A one-dimensional cluster ABCD with contact forces

The real line holds one particle A of mass 1, one particle B of mass 9, one particle C of mass 1 and a fixed centre D. H = Σpᵢ²/2mᵢ + Σgᵢⱼδ(xᵢ − xⱼ) over six pairs (ħ = 1), where g(AB) = −4, g(AC) = −1, g(AD) = 0, g(BC) = −2, g(BD) = −1 and g(CD) = 1. Is ABCD stable, and where is the bottom E of its spectrum?

Decimal bounds, including those on the margin of stability, are rounded outwards (lower ones down, upper ones up). Percentages come from the printed bounds.

A pair of reduced mass μ has the cusp exp(−κ|x|), with κ = −μg: κ(AB) = 4 × 9/10 = 18/5, κ(AC) = 1 × 1/2 = 1/2, κ(AD) = 0 × 1 = 0, κ(BC) = 2 × 9/10 = 9/5, κ(BD) = 1 × 9 = 9 and κ(CD) = −1 × 1 = −1. So AB is bound at −½ × 18/5 × 4 = −36/5, AC is bound at −½ × 1/2 × 1 = −1/4, BC is bound at −½ × 9/5 × 2 = −9/5 and BD is bound at −½ × 9 × 1 = −9/2.

Share each particle's kinetic energy equally among its attractive pairs (two for A, three for B, two for C), which then have reduced masses μ(AB) = 54/29, μ(AC) = 1, μ(BC) = 54/29 and μ(BD) = 27. Dropping the CD repulsion leaves E ≥ −Σμg²/2 = −946/29 ≥ −32.6207.

Barta: E is at least the least Hψ/ψ of any positive ψ. The product ψ of the six cusps cancels every δ, and decays in each gap at the rate a = Σκ of the pairs spanning it. With vᵢ = −∂ᵢ ln ψ/mᵢ, the twelve orderings up to reflection have
ordering | a | v | Hψ/ψ = −Σ½mv² | probability
ABCD | 41/10, 113/10, 8 | −41/10, −4/5, 33/10, 0 | −1673/100 | 0.0284
ABDC | 41/10, 113/10, 13/10 | −41/10, −4/5, 0, 13/10 | −1213/100 | 0.1745
ACBD | 41/10, 22/5, 8 | −41/10, −3/10, −2/5, 0 | −917/100 | 0.0728
ACDB | 41/10, 22/5, 72/5 | −41/10, −3/10, 0, 8/5 | −1997/100 | 0.0405
ADBC | 41/10, 121/10, 13/10 | −41/10, 0, 6/5, 13/10 | −1573/100 | 0.1630
ADCB | 41/10, 121/10, 72/5 | −41/10, 0, −23/10, 8/5 | −2257/100 | 0.0147
BACD | 72/5, 113/10, 8 | −8/5, 31/10, 33/10, 0 | −2177/100 | 0.0081
BADC | 72/5, 113/10, 13/10 | −8/5, 31/10, 0, 13/10 | −1717/100 | 0.0497
BCAD | 72/5, 121/10, 8 | −8/5, 23/10, 41/10, 0 | −2257/100 | 0.0075
BDAC | 72/5, 22/5, 13/10 | −8/5, 0, 31/10, 13/10 | −1717/100 | 0.1276
CABD | 13/10, 22/5, 8 | −13/10, −31/10, −2/5, 0 | −637/100 | 0.2297
CBAD | 13/10, 121/10, 8 | −13/10, −6/5, 41/10, 0 | −1573/100 | 0.0835
The least value, in ADCB and BCAD, proves E ≥ −2257/100 = −22.5700. The probabilities go as 1/Πa, and averaging with their unrounded values gives E ≤ −13.1302.

The v need not be a gradient. Squaring ∂ᵢ + mᵢvᵢ proves E ≥ −max Σ½mv² whenever the separation speeds of two neighbours, before and after their exchange, add up to at least −2g: 8 for AB, 2 for AC, 0 for AD, 4 for BC, 2 for BD and −2 for CD. The centre D keeps v = 0. The optimum rounds to this, with v reversed and negated in mirror images.
ordering | v | Σ½mv²
ABCD | −4.11, −0.27, 3.19, 0 | 13.86215
ABDC | −4.49, −0.83, 0, 1.19 | 13.88815
ACBD | −4.75, −1.2, −0.66, 0 | 13.96145
ACDB | −3.39, −0.22, 0, 1.34 | 13.85045
ADBC | −3.48, 0, 1.17, 1.83 | 13.8897
ADCB | −3.41, 0, −2.22, 1.12 | 13.92305
BACD | −0.95, 3.21, 3.08, 0 | 13.9565
BADC | −1.42, 2.92, 0, 1.08 | 13.9202
BCAD | −1.27, 1.28, 3.41, 0 | 13.8913
BDAC | −1.34, 0, 2.92, 1.75 | 13.87465
CABD | −2.6, −4.15, −0.66, 0 | 13.95145
CBAD | −2.48, −1.03, 3.48, 0 | 13.90445
In ABDC, for instance, AB has 3.66 + 4.34 = 8 with BADC, BD has 0.83 + 1.17 = 2 with ADBC and DC has 1.19 − 3.19 = −2 with ABCD. Hence E ≥ −13.96145.

For an upper bound, let the rate in a gap depend freely on the two groups that it separates: a = 4.1 for A–BCD, 13.6 for B–ACD, 1.7 for C–ABD, 9 for D–ABC, 11.2 for AB–CD, 5.1 for AC–BD and 12.1 for AD–BC.
ordering | probability, rounded to sum to 1 | v | Σ½mv² | contacts Σga
ABCD | 0.0349 | −4.1, −71/90, 2.2, 0 | 13.63 | −16.4 − 22.4 + 9 = −29.8
ABDC | 0.1847 | −4.1, −71/90, 0, 1.7 | 12.65 | −16.4 − 11.2 + 1.7 = −25.9
ACBD | 0.0766 | −4.1, −1, −13/30, 0 | 9.750 | −4.1 − 10.2 − 9 = −23.3
ACDB | 0.0507 | −4.1, −1, 0, 68/45 | 19.18 | −4.1 + 5.1 − 13.6 = −12.6
ADBC | 0.1709 | −4.1, 0, 52/45, 1.7 | 15.86 | −12.1 − 3.4 = −15.5
ADCB | 0.0214 | −4.1, 0, −1.5, 68/45 | 19.81 | 12.1 − 27.2 = −15.1
BACD | 0.0105 | −68/45, 2.4, 2.2, 0 | 15.58 | −54.4 − 11.2 + 9 = −56.6
BADC | 0.0557 | −68/45, 2.4, 0, 1.7 | 14.60 | −54.4 + 1.7 = −52.7
BCAD | 0.0097 | −68/45, 1.5, 3.1, 0 | 16.21 | −27.2 − 12.1 = −39.3
BDAC | 0.1223 | −68/45, 0, 3.4, 1.7 | 17.50 | −13.6 − 1.7 = −15.3
CABD | 0.1847 | −1.7, −3.4, −13/30, 0 | 8.070 | −1.7 − 20.4 − 9 = −31.1
CBAD | 0.0779 | −1.7, −52/45, 3.1, 0 | 12.26 | −3.4 − 48.4 = −51.8
The unrounded entries give E ≤ −13.3962, and sums of 3, 8 and 24 such functions give −13.4548, −13.5220 and −13.5795 (1.2 s).

Against E ≤ −13.5795, relative gaps are 140% for shared kinetic energy, 66% for Barta and 2.4% for the unrounded v, whose bound is −13.9017 (60 ms). Dropping the CD repulsion lowers that to −15.375. Uncertified, the optimum's multipliers (and the trial state) give probability 0.174 (0.192) to ABDC, 0.169 (0.176) to ADBC and 0.124 (0.160) to CABD, the trial state's three likeliest orderings, while ⟨δ⟩ is 3.74 (3.71) for AB, 1.41 (1.31) for AC, 2.59 (2.78) for AD, 1.78 (1.65) for BC, 8.91 (8.97) for BD and 1.03 (1.29) for CD.

The same bound on the fragments gives thresholds of at least −11.9925 for C + ABD, at least −10.4374 for D + ABC, −36/5 for AB + CD, at least −5.3043 for A + BCD, −19/4 for AC + BD, −9/5 for AD + BC and at least −0.2501 for B + ACD. So ABCD is stable, by at least 1.5870, or about 12% of |E|.